Two-electron density-matrix bounds for quintet Sc₂ at 3.8 Å, (6e, 12o)

The bond is stretched from 2.65 to 3.8 Å. H is the Coulomb Hamiltonian of 6 electrons in the 12 natural orbitals of a ⁵Ag CASSCF/def2-SVP solution, with 18 inner orbitals (5 ag, 2 b₂g, 2 b₃g, 5 b₁u, 2 b₂u, 2 b₃u) kept full. This finite model is defined by its integrals in double precision, and its lower bounds say nothing about the continuum.

Orbitals (D2h labels; main atomic weights; outer means beyond the valence shells):
1 (ag): σ; Sc 4s 96%
2 (au): δ*; Sc 3d 100%
3 (b₁g): δ; Sc 3d 100%
4 (b₁u): σ*; Sc 4s 95%
5 (ag): outer Sc pσ
6 (b₂u), 7 (b₃u): outer Sc pπ
8 (ag): partly outer σ
9 (b₁u): outer Sc pσ
10 (b₂g), 11 (b₃g): outer Sc pπ
12 (b₁u): σ*; Sc 3d 77%, non-valence 23%

The determinant Φ with occupations |211110000000⟩ and unpaired spins up lies at −1519.2303 hartree. E is H's lowest quintet eigenvalue, in millihartree (mEh) from there, and −E will be called the correlation energy. How closely does each positivity condition bound E, and what does it forbid?

Energy bounds are rounded outwards (lower ones down, upper ones up). The gaps and percentages that follow come from the printed numbers, and are rounded down where marked ≥.

⟨H⟩ is linear in the one- and two-electron density matrices (the moments), so its minimum under conditions that every state obeys is a lower bound, here certified in interval arithmetic. The minimizing moments are called the optimum. With annihilators a, occupations n = a†a and their total N, ⟨B†B⟩ ≥ 0 for any linear combination B of monomials aa (D), a†a† (Q) or a†a (G). For aaa (T1) or a†aa (T2), the three-electron terms cancel in ⟨B†B + BB†⟩ ≥ 0. T2′ is ⟨B†B + CC†⟩ ≥ 0, where C is of type a†aa and B adds single annihilators to it. The moments are averaged over the quintet (Ψ's below, too), and obey the sum rules ⟨S²⟩ = 6 and ⟨X(N − 6)⟩ = 0 for X = 1 or a†a. So the 6 electrons form 3 singlet and 12 triplet pairs, and the 18 holes 42 and 111. The 798 distinct moments fill blocks of these sizes.
operators | Ag | B₁g | B₂g | B₃g | Au | B₁u | B₂u | B₃u
D, Q, spin 0 | 18 | 8 | 8 | 8 | 8 | 12 | 8 | 8
D, Q, spin 1 | 6 | 8 | 8 | 8 | 8 | 12 | 8 | 8
G, spin 0 | 24 | 16 | 16 | 16 | 16 | 24 | 16 | 16
G, spin 1 | 24 | 16 | 16 | 16 | 16 | 24 | 16 | 16
T1, spin 1/2 | 79 | 69 | 69 | 69 | 69 | 79 | 69 | 69
T1, spin 3/2 | 23 | 29 | 29 | 29 | 29 | 23 | 29 | 29
T2, spin 1/2 | 240 | 208 | 208 | 208 | 208 | 240 | 208 | 208
T2, spin 3/2 | 102 | 98 | 98 | 98 | 98 | 102 | 98 | 98

H couples Φ by V = 43 mEh to a function with occupations |111110010000⟩ that lies Δ = 276 above it, so those two alone reach about Δ/2 − √(V² + Δ²/4) = −6.5. Full CI (1,084 ⁵Ag functions) gives a state Ψ with the leading weights |211110000000⟩ 0.906, |111110010000⟩ 0.020, |111200001000⟩ 0.011, |011112000000⟩ 0.010, |011110200000⟩ 0.010, |111010100100⟩ 0.0061 and occupations 1.879, 0.996, 0.996, 0.996, 0.979, 0.036, 0.036, 0.023, 0.023, 0.015, 0.015, 0.005. Another quintet lies only about 39 mEh higher, so an optimum may resemble a mixture of states more than Ψ. Ψ proves E ≤ −35.22 and is numerically exact, so a lower bound's gap to that is its own slack. Among cheaper upper bounds, CISD (101 functions) gives −34.33, CISDT (456 functions) gives −35.19 and CISDTQ (898 functions) gives −35.22, with excitations counted by orbital occupations.

In the ladder, Pauli caps each spin orbital at one electron. An eigenvalue is the least value of a condition's mean square over B with coefficients of norm 1, and the last column has those below −10⁻⁵ of the next two conditions, at each optimum.
conditions | E ≥ | gap | gap over −E | seconds | eigenvalues
D | −1546 | 1510.78 | 4290% | 0.2 | Q −2.0, G −6.0
D+Pauli | −1261 | 1225.78 | 3480% | 0.2 | Q −1.0, G −4.0
DQ | −890 | 854.78 | 2427% | 0.3 | G −2.0, T1 −0.50
DG | −57.8 | 22.58 | 64% | 0.3 | Q −0.061, T1 −0.072
DQG | −57.0 | 21.78 | 62% | 0.4 | T1 −0.023, T2 −0.075
DQG+T1 | −54.25 | 19.03 | 54% | 1.3 | T2 −0.047, T2′ −0.049
DQG+T2 | −41.87 | 6.65 | 19% | 9.3 | T1 −0.0057, T2′ −0.0043
DQG+T1+T2 | −41.55 | 6.33 | 18% | 11 | T2′ −0.0041
DQG+T1+T2′ | −40.27 | 5.05 | 14% | 11 | –

D alone lets orbital 3 [δ] hold 3.00 electrons, and Pauli closes 19% of the D gap.

The D+Pauli optimum violates Q, for example on orbitals 2 [δ*] and 3 [δ]. Take B₁ = a†₃↑a†₃↓ and B₂ = a†₂↑a†₂↓.
rounded mean of | Ψ | D+Pauli
B₁†B₁ = (1−n₃↑)(1−n₃↓) = 1 − n₃↑ − n₃↓ + n₃↑n₃↓ | 0.004 | −0.140
B₂†B₂ = (1−n₂↑)(1−n₂↓) = 1 − n₂↑ − n₂↓ + n₂↑n₂↓ | 0.004 | −0.140
B₁†B₂ = a₃↓a₃↑a†₂↑a†₂↓ = a†₂↑a†₂↓a₃↓a₃↑ | 0.000 | −0.860
The last column's −0.140 for B₁ is already impossible, and the cross term makes it worse. For B = B₁ + B₂, ⟨B†B⟩ = −0.140 − 0.140 − 2×0.860 = −2.000, against 0.008 in Ψ. In all, Q closes 30% of the D+Pauli gap. Imposing this 2×2 block alone gives E ≥ −975, or 77% of the gain from Q. All of Q on these 2 orbitals gives E ≥ −975, or 77% of that gain.

The DQ optimum violates G, for example on orbitals 2 [δ*] and 3 [δ]. Take B₁ = a†₂↑a₃↓ and B₂ = a†₃↑a₂↓.
rounded mean of | Ψ | DQ
B₁†B₁ = (1−n₂↑)n₃↓ = n₃↓ − n₂↑n₃↓ | 0.333 | −0.006
B₂†B₂ = n₂↓(1−n₃↑) = n₂↓ − n₂↓n₃↑ | 0.333 | −0.006
B₁†B₂ = a†₃↓a₂↑a†₃↑a₂↓ = −a†₃↑a†₃↓a₂↓a₂↑ | 0.000 | 0.861
The last column's −0.006 for B₁ is already impossible, and the cross term makes it worse. For B = B₁ − B₂, ⟨B†B⟩ = −0.006 − 0.006 − 2×0.861 = −1.734, against 0.666 in Ψ. In all, G closes 97% of the DQ gap. Imposing this 2×2 block alone gives E ≥ −859, or 3.7% of the gain from G. All of G on these 2 orbitals gives E ≥ −815, or 9.0% of that gain.

The DG optimum violates Q, for example on orbital 4 [σ*]. For B = a†₄↑a†₄↓, B†B = (1−n₄↑)(1−n₄↓) = 1 − n₄↑ − n₄↓ + n₄↑n₄↓ has the mean 0.016 in Ψ, but −0.026 in that optimum. In all, Q closes 3.5% of the DG gap. Imposing this inequality alone gives E ≥ −57.6, or 25% of the gain from Q.

The DQG optimum violates T1, for example on orbitals 4 [σ*] and 10 [outer Sc pπ]. For B = a₁₀↑a₄↓a₄↑ (braces are anticommutators), {B†, B} = n₄↑n₄↓n₁₀↑ + (1−n₄↑)(1−n₄↓)(1−n₁₀↑) = 1 − n₄↑ − n₄↓ − n₁₀↑ + n₄↑n₄↓ + n₄↑n₁₀↑ + n₄↓n₁₀↑ has the mean 0.013 in Ψ, but −0.008 in that optimum. In all, T1 closes 13% of the DQG gap. Imposing this inequality alone gains next to nothing. All of T1 on these 2 orbitals gains next to nothing.

The DQG optimum violates T2, for example on orbitals 1 [σ] and 4 [σ*]. For B = a†₁↓a₄↓a₄↑, {B†, B} = (1−n₁↓)n₄↑n₄↓ + n₁↓(1−n₄↑)(1−n₄↓) = n₁↓ − n₁↓n₄↑ − n₁↓n₄↓ + n₄↑n₄↓ has the mean 0.015 in Ψ, but −0.045 in that optimum. In all, T2 closes 69% of the DQG gap. Imposing this inequality alone gives E ≥ −56.4, or 4.0% of the gain from T2. All of T2 on these 2 orbitals gives E ≥ −56.4, or 4.0% of that gain.

T2 closes 67% of the DQG+T1 gap. Its eigenvalue −0.047 at that optimum belongs to B = 0.72 a†₁↓a₃↓a₁↑ + 0.39 n₁↓a₃↑ − 0.33 n₁↑a₃↑ − 0.28 a†₄↓a₄↑a₃↓ − 0.17 n₃↓a₃↑ + …

T2′ closes 20% of the DQG+T1+T2 gap. Its eigenvalue −0.0041 at that optimum belongs to B = 0.77 a₉↑ + 0.32 a₁₂↑ + 0.11 n₅↑a₄↑ + 0.10 a†₅↓a₅↑a₄↓ − 0.10 a†₁₀↓a₇↑a₁↓ + …

The optima's moments, here and above, are uncertified. In this selection, n with no arrow counts both spins, and S is an orbital's spin.
rounded mean of | Ψ | DQG+T1+T2′ | DQG+T1 | DQG | DQ
n₁ | 1.879 | 1.805 | 1.792 | 1.769 | 0.936
n₂ | 0.996 | 0.994 | 0.989 | 0.994 | 1.000
n₃ | 0.996 | 0.994 | 0.990 | 0.995 | 1.000
n₄ | 0.996 | 1.106 | 1.083 | 1.120 | 0.994
n₅ | 0.979 | 0.829 | 0.805 | 0.790 | 0.852
n₆, n₇ | 0.036 | 0.075 | 0.091 | 0.096 | 0.017
n₈ | 0.023 | 0.027 | 0.033 | 0.028 | 0.250
n₉ | 0.023 | 0.023 | 0.031 | 0.023 | 0.412
n₁₀, n₁₁ | 0.015 | 0.028 | 0.034 | 0.034 | 0.014
n₁₂ | 0.005 | 0.017 | 0.028 | 0.019 | 0.494
a†₆↑a†₆↓a₁↓a₁↑ | −0.097 | −0.103 | −0.137 | −0.145 | −0.070
a†₉↑a†₉↓a₁↓a₁↑ | −0.039 | −0.036 | −0.055 | −0.051 | 0.048
a†₈↑a†₈↓a₁↓a₁↑ | −0.032 | −0.032 | −0.072 | −0.058 | 0.048
S₂·S₃ | 0.248 | 0.247 | 0.246 | 0.248 | 0.759
S₂·S₄ | 0.240 | 0.213 | 0.221 | 0.216 | −0.064

So −40.27 ≤ E ≤ −35.22. CISD provably holds at least 34.33/57.0 ≥ 60.2% of the correlation energy by DQG, and 34.33/40.27 ≥ 85.2% by DQG+T1+T2′.